A lower bound worked in full for 1-azabutadiene (H₂CCHCHNH) with C3–N at 1.8 Å, (4e, 4o)

The model geometry is planar Cs, with these bond lengths in Å: C1–C2 1.33; C2–C3 1.46; C3–N 1.26; C1–H1 1.08; C1–H2 1.08; C2–H3 1.08; C3–H4 1.09; N–H5 1.02. Angles: C3–C2–C1 123°, N–C3–C2 128°, H3–C2–C1 121°, H1–C1–C2 122°, H2–C1–C2 121°, H4–C3–C2 116°, H5–N–C3 114°. Dihedrals: N–C3–C2–C1 180°, C3–C2–C1–H1 180°, H5–N–C3–C2 0°. From there C3–N is set to 1.8 Å, the pieces moving rigidly. H is the Coulomb Hamiltonian of 4 electrons in the 4 natural orbitals of a ¹A′ CASSCF/6-31G solution, with 13 inner orbitals (12 a′, 1 a″) kept full.

Orbitals (Cs labels; main atomic weights):
1 (a′): σ(C3–N); N 2p 53%, C3 2p 34%
2 (a″): π(C3–N); N 2p 56%, C3 2p 39%
3 (a″): π*(C3–N); C3 2p 49%, N 2p 44%
4 (a′): σ*(C3–N); N 2p 41%, C3 2p 34%

With E_pq = Σ_σ a†_pσ a_qσ, and leaving out the constant energy of the nuclei and inner orbitals, H = Σ h_pq E_pq + ½ Σ (pq|rs)(E_pq E_rs − δ_qr E_ps). The integrals below, rounded to whole millihartrees (mEh), define this finite model, whose lower bounds say nothing about the continuum. Those not related to them by permutation symmetry are zero.
h₁₁ = −1923, h₂₂ = −1603, h₃₃ = −1476, h₄₄ = −1544, h₁₄ = −93, h₂₃ = 180
(11|11) = 552, (22|22) = 429, (33|33) = 447, (44|44) = 602, (11|22) = 440, (11|33) = 438, (11|44) = 562, (22|33) = 430, (22|44) = 459, (33|44) = 468
(12|12) = 28, (13|13) = 17, (14|14) = 181, (23|23) = 174, (24|24) = 23, (34|34) = 30
(11|14) = 24, (11|23) = −50, (12|13) = 2, (12|24) = −1, (12|34) = −27, (13|24) = −19, (13|34) = −4, (14|22) = 37, (14|23) = −143, (14|33) = 15, (14|44) = 24, (22|23) = −65, (23|33) = −35, (23|44) = −48, (24|34) = 1

Enclose its lowest singlet energy E by a trial state and a certificate short enough to check.

Energy bounds are rounded outwards (lower ones down, upper ones up), and floors on eigenvalues and the certificate's constant are rounded down. Gaps come from the printed energies.

The determinant Φ with occupations |2200⟩ has E₀ = 2h₁₁ + 2h₂₂ + (11|11) + (22|22) + 4(11|22) − 2(12|12) = −4367. These orthogonal functions have its spin:
E₃₂²Φ/2, with coupling to Φ (23|23) = 174, lies −2h₂₂ + 2h₃₃ − (22|22) + (33|33) − 4(11|22) + 4(11|33) + 2(12|12) − 2(13|13) = 286 above it
E₄₁²Φ/2, with coupling to Φ (14|14) = 181, lies −2h₁₁ + 2h₄₄ − (11|11) + (44|44) − 4(11|22) + 4(22|44) + 2(12|12) − 2(24|24) = 894 above it
E₃₂E₄₁Φ, with squared norm 4 and coupling to Φ −2(13|24) + 4(14|23) = −534
E₃₁²E₄₂²Φ/4, with coupling to Φ 0
On Φ and these, H − E₀ has the lower triangle [0; 174, 286; 181, 0, 894; −534, −518, −518, 3696; 0, 181, 174, −534, 1188]. The coefficients 1, −0.37, −0.16, 0.08, 0.1 give E ≤ −4367 − 158.1254/1.1981 ≤ −4498.98. Full CI, which is numerically exact, gives E ≤ −4506.700, so the correlation energy E₀ − E is 139.700 mEh.

On 4 electrons, H is a sum over pairs of K = (h + h′)/3 + v, where h and h′ act on the pair's two electrons and v is their repulsion. A singlet has on average 3 singlet and 3 triplet pairs. Each costs at least K's lowest eigenvalue for its spin (the D condition). The normalized pair 11 has 2×(−1923)/3 + 552 = −730.0, and 12 has (−1923 − 1603)/3 + 440 ± 28. Here are K's blocks, as rounded lower triangles, each with a floor on its eigenvalues that was proved by exact elimination.
Singlet 11, 14, 22, 23, 33, 44: [−730.0; −9.9, −412.7; 28.0, −1.4, −639.7; 2.8, −46.0, −7.1, −422.3; 17.0, −5.7, 174.0, 35.4, −537.0; 181.0, −9.9, 23.0, 1.4, 30.0, −427.3] ≥ −817.7
Singlet 12, 13, 24, 34: [−707.3; 12.0, −678.0; 5.0, −170.0, −567.0; −162.0, −20.0, 13.0, −508.7] ≥ −807.1
Triplet 12, 13, 24, 34: [−763.3; 8.0, −712.0; −7.0, 116.0, −613.0; 124.0, 12.0, 11.0, −568.7] ≥ −825.6
Triplet 14, 23: [−774.7; −8.0, −770.3] ≥ −780.8
So E ≥ −3×817.7 − 3×825.6 = −4929.9, a gap of 303% of the correlation energy.

Holes give the Q condition. The full shell has the Fock elements F₁₁ = −1923 + 552 + 2×440 − 28 + 2×438 − 17 + 2×562 − 181 = 1283, F₂₂ = −1603 + 429 + 2×440 − 28 + 2×430 − 174 + 2×459 − 23 = 1259, F₃₃ = −1476 + 447 + 2×438 − 17 + 2×430 − 174 + 2×468 − 30 = 1422, F₄₄ = −1544 + 602 + 2×562 − 181 + 2×459 − 23 + 2×468 − 30 = 1802, F₁₄ = 64 and F₂₃ = −119, and the energy tr(h + F) = −780. Its 4 holes have −F for h and the same repulsion, and form 3 singlet and 3 triplet pairs.
Singlet 11, 14, 22, 23, 33, 44: [−303.3; 3.8, −285.3; 28.0, −1.4, −410.3; 2.8, −46.0, −35.8, −289.7; 17.0, −5.7, 174.0, 6.6, −501.0; 181.0, 3.8, 23.0, 1.4, 30.0, −599.3] ≥ −688.2
Singlet 12, 13, 24, 34: [−379.3; −8.3, −446.7; 14.7, −170.0, −538.3; −162.0, −10.3, −7.3, −576.7] ≥ −675.9
Triplet 12, 13, 24, 34: [−435.3; −12.3, −480.7; −16.7, 116.0, −584.3; 124.0, 2.3, −9.3, −636.7] ≥ −696.6
Triplet 14, 23: [−647.3; −8.0, −637.7] ≥ −651.9
So E ≥ −780 − 3×688.2 − 3×696.6 = −4934.4, a gap of 306%.

Subtracting squares first does better. Let γ_pq = ⟨E_pq⟩ and Γ_pq,rs = Σ_στ ⟨a†_pσ a†_qτ a_sτ a_rσ⟩ = Γ_qp,sr = Γ_rs,pq in a real state, so that ⟨H⟩ = Σ h_pq γ_pq + ½ Σ (pr|qs) Γ_pq,rs. ‖B‖² is ⟨B†B⟩ summed over any spin components, P†_pq = a†_p↑a†_q↓ + a†_q↑a†_p↓ (one term if p = q), and T†_pq creates a normalized triplet pair.
s₁ = ‖E₁₄ − 0.99E₂₃ − 0.55E₃₂ + 0.33E₄₁‖² = 0.1089γ₁₁ + 0.3025γ₂₂ + 0.9801γ₃₃ + γ₄₄ + 1.1089Γ₁₄,₄₁ + 1.2826Γ₂₃,₃₂ + 0.66Γ₁₁,₄₄ − 1.7534Γ₁₂,₄₃ − 2.343Γ₁₃,₄₂ + 1.089Γ₂₂,₃₃
s₂ = ‖T†₁₄‖² = 3 − 1.5γ₁₁ − 1.5γ₄₄ + 0.5Γ₁₄,₁₄ − 0.5Γ₁₄,₄₁
s₃ = ‖E₁₄ − 0.19E₃₂ + 0.18E₄₁ − 0.09E₃₃‖² = 0.0324γ₁₁ + 0.0361γ₂₂ + 0.0081γ₃₃ + γ₄₄ + 0.0342γ₂₃ + 1.0324Γ₁₄,₄₁ + 0.0361Γ₂₃,₃₂ + 0.0081Γ₃₃,₃₃ + 0.36Γ₁₁,₄₄ − 0.38Γ₁₂,₄₃ − 0.0684Γ₁₃,₄₂ − 0.2124Γ₁₃,₄₃ + 0.0342Γ₂₃,₃₃
s₄ = ‖P†₂₂ + 0.34P†₃₃ − 0.32P†₂₃‖² = 1.3204 − 1.1024γ₂₂ − 0.218γ₃₃ + 0.8576γ₂₃ + 0.5Γ₂₂,₂₂ + 0.1024Γ₂₃,₂₃ + 0.1024Γ₂₃,₃₂ + 0.0578Γ₃₃,₃₃ − 0.64Γ₂₂,₂₃ + 0.34Γ₂₂,₃₃ − 0.2176Γ₂₃,₃₃
s₅ = ‖E₁₂ − 0.48E₄₃ + 0.22E₂₁ − 0.06E₂₄‖² = 0.0484γ₁₁ + γ₂₂ + 0.2304γ₃₃ + 0.0036γ₄₄ − 0.0264γ₁₄ + 1.0484Γ₁₂,₂₁ + 0.0036Γ₂₄,₄₂ + 0.2304Γ₃₄,₄₃ + 0.44Γ₁₁,₂₂ − 0.0264Γ₁₂,₂₄ − 0.96Γ₁₃,₂₄ − 0.12Γ₁₄,₂₂ − 0.2112Γ₁₄,₂₃ + 0.0576Γ₂₃,₄₄
s₆ = ‖P†₁₁ + 0.22P†₄₄ − 0.09P†₁₄‖² = 1.0646 − 1.0081γ₁₁ − 0.0565γ₄₄ + 0.2196γ₁₄ + 0.5Γ₁₁,₁₁ + 0.0081Γ₁₄,₁₄ + 0.0081Γ₁₄,₄₁ + 0.0242Γ₄₄,₄₄ − 0.18Γ₁₁,₁₄ + 0.22Γ₁₁,₄₄ − 0.0396Γ₁₄,₄₄
s₇ = ‖E₁₃ − 0.12E₄₂ + 0.04E₁₂‖² = 0.016γ₂₂ + γ₃₃ + 0.08γ₂₃ + 0.0016Γ₁₂,₂₁ + Γ₁₃,₃₁ + 0.0144Γ₂₄,₄₂ − 0.0096Γ₁₂,₂₄ + 0.08Γ₁₂,₃₁ − 0.24Γ₁₂,₃₄
s₈ = ‖E₂₄ − 0.14E₂₁ + 0.06E₁₂ − 0.06E₄₃‖² = 0.0196γ₁₁ + 0.0036γ₂₂ + 0.0036γ₃₃ + γ₄₄ − 0.28γ₁₄ + 0.0232Γ₁₂,₂₁ + Γ₂₄,₄₂ + 0.0036Γ₃₄,₄₃ − 0.0168Γ₁₁,₂₂ − 0.28Γ₁₂,₂₄ − 0.0072Γ₁₃,₂₄ + 0.12Γ₁₄,₂₂ + 0.0168Γ₁₄,₂₃ − 0.12Γ₂₃,₄₄

In ⟨H⟩ − 118s₁ − 57.7s₂ − 134s₃ − 52.7s₄ − 44s₅ − 82.9s₆ − 40.6s₇ − 18s₈, these coefficients change:
constant: −3×57.7 − 1.3204×52.7 − 1.0646×82.9 ≥ −330.95
γ₁₁: −1923 − 0.1089×118 + 1.5×57.7 − 0.0324×134 − 0.0484×44 + 1.0081×82.9 − 0.0196×18 ≈ −1772.55
γ₂₂: −1603 − 0.3025×118 − 0.0361×134 + 1.1024×52.7 − 44 − 0.016×40.6 − 0.0036×18 ≈ −1630.15
γ₃₃: −1476 − 0.9801×118 − 0.0081×134 + 0.218×52.7 − 0.2304×44 − 40.6 − 0.0036×18 ≈ −1632.05
γ₄₄: −1544 − 118 + 1.5×57.7 − 134 − 0.0036×44 + 0.0565×82.9 − 18 ≈ −1722.92
γ₁₄: −186 + 0.0264×44 − 0.2196×82.9 + 0.28×18 ≈ −198
γ₂₃: 360 − 0.0342×134 − 0.8576×52.7 − 0.08×40.6 ≈ 306.97
Γ₁₁,₁₁: 276 − 0.5×82.9 = 234.55
Γ₁₂,₂₁: 28 − 1.0484×44 − 0.0016×40.6 − 0.0232×18 ≈ −18.61
Γ₁₃,₃₁: 17 − 40.6 = −23.6
Γ₁₄,₁₄: 562 − 0.5×57.7 − 0.0081×82.9 ≈ 532.48
Γ₁₄,₄₁: 181 − 1.1089×118 + 0.5×57.7 − 1.0324×134 − 0.0081×82.9 ≈ −60.01
Γ₂₂,₂₂: 214.5 − 0.5×52.7 = 188.15
Γ₂₃,₂₃: 430 − 0.1024×52.7 ≈ 424.6
Γ₂₃,₃₂: 174 − 1.2826×118 − 0.0361×134 − 0.1024×52.7 ≈ 12.42
Γ₂₄,₄₂: 23 − 0.0036×44 − 0.0144×40.6 − 18 ≈ 4.26
Γ₃₃,₃₃: 223.5 − 0.0081×134 − 0.0578×52.7 ≈ 219.37
Γ₃₄,₄₃: 30 − 0.2304×44 − 0.0036×18 ≈ 19.8
Γ₄₄,₄₄: 301 − 0.0242×82.9 ≈ 298.99
Γ₁₁,₁₄: 48 + 0.18×82.9 ≈ 62.92
Γ₁₁,₂₂: 28 − 0.44×44 + 0.0168×18 ≈ 8.94
Γ₁₁,₄₄: 181 − 0.66×118 − 0.36×134 − 0.22×82.9 ≈ 36.64
Γ₁₂,₂₄: −2 + 0.0264×44 + 0.0096×40.6 + 0.28×18 ≈ 4.59
Γ₁₂,₃₁: 4 − 0.08×40.6 ≈ 0.75
Γ₁₂,₃₄: −38 + 0.24×40.6 ≈ −28.26
Γ₁₂,₄₃: −286 + 1.7534×118 + 0.38×134 ≈ −28.18
Γ₁₃,₂₄: −54 + 0.96×44 + 0.0072×18 ≈ −11.63
Γ₁₃,₄₂: −286 + 2.343×118 + 0.0684×134 ≈ −0.36
Γ₁₃,₄₃: 30 + 0.2124×134 ≈ 58.46
Γ₁₄,₂₂: −2 + 0.12×44 − 0.12×18 = 1.12
Γ₁₄,₂₃: −54 + 0.2112×44 − 0.0168×18 ≈ −45.01
Γ₁₄,₄₄: 48 + 0.0396×82.9 ≈ 51.28
Γ₂₂,₂₃: −130 + 0.64×52.7 ≈ −96.27
Γ₂₂,₃₃: 174 − 1.089×118 − 0.34×52.7 = 27.58
Γ₂₃,₃₃: −70 − 0.0342×134 + 0.2176×52.7 ≈ −63.12
Γ₂₃,₄₄: 2 − 0.0576×44 + 0.12×18 ≈ 1.63
Sharing each, unrounded, among its equal moments gives new integrals, and a new K.
Singlet 11, 14, 22, 23, 33, 44: [−712.60; −2.18, −692.69; 8.94, 0.79, −710.47; 2.83, −41.50, 4.28, −650.38; 17.00, −5.66, 27.58, 27.73, −649.30; 36.64, −10.41, 23.00, 1.15, 30.00, −550.63] ≥ −722.41
Singlet 12, 13, 24, 34: [−712.85; 1.54, −720.47; 6.30, −6.00, −654.43; −28.22, −7.77, 4.16, −630.53] ≥ −722.42
Triplet 12, 13, 24, 34: [−675.62; 0.79, −673.27; −1.70, −5.64, −662.95; −0.04, −0.23, 2.16, −670.12] ≥ −675.87
Triplet 14, 23: [−572.67; −3.50, −675.22] ≥ −675.34
So E ≥ −330.95 − 3×722.42 − 3×675.87 = −4525.82, a gap of 14%, and with the short trial state −4525.82 ≤ E ≤ −4498.98.

What each square buys, with the weights optimized afresh each time:
square | E ≥ with those up to it | E ≥ with all but it
s₁ | −4685.2 | −4846
s₂ | −4596.3 | −4573.4
s₃ | −4590.1 | −4546.7
s₄ | −4584.6 | −4554.1
s₅ | −4560.6 | −4584.6
s₆ | −4556.2 | −4558.8
s₇ | −4532.1 | −4556.2
s₈ | −4525.6 | −4532.1

A semidefinite program over all squares of aa, a†a† and a†a (DQG) certifies −4513.43 (a gap of 4.8%, in 0.06 s). Adding T1 and T2′, the sums of two squares of cubic operators whose three-electron terms cancel, gives −4507.592 (a gap of 0.64%, in 0.2 s).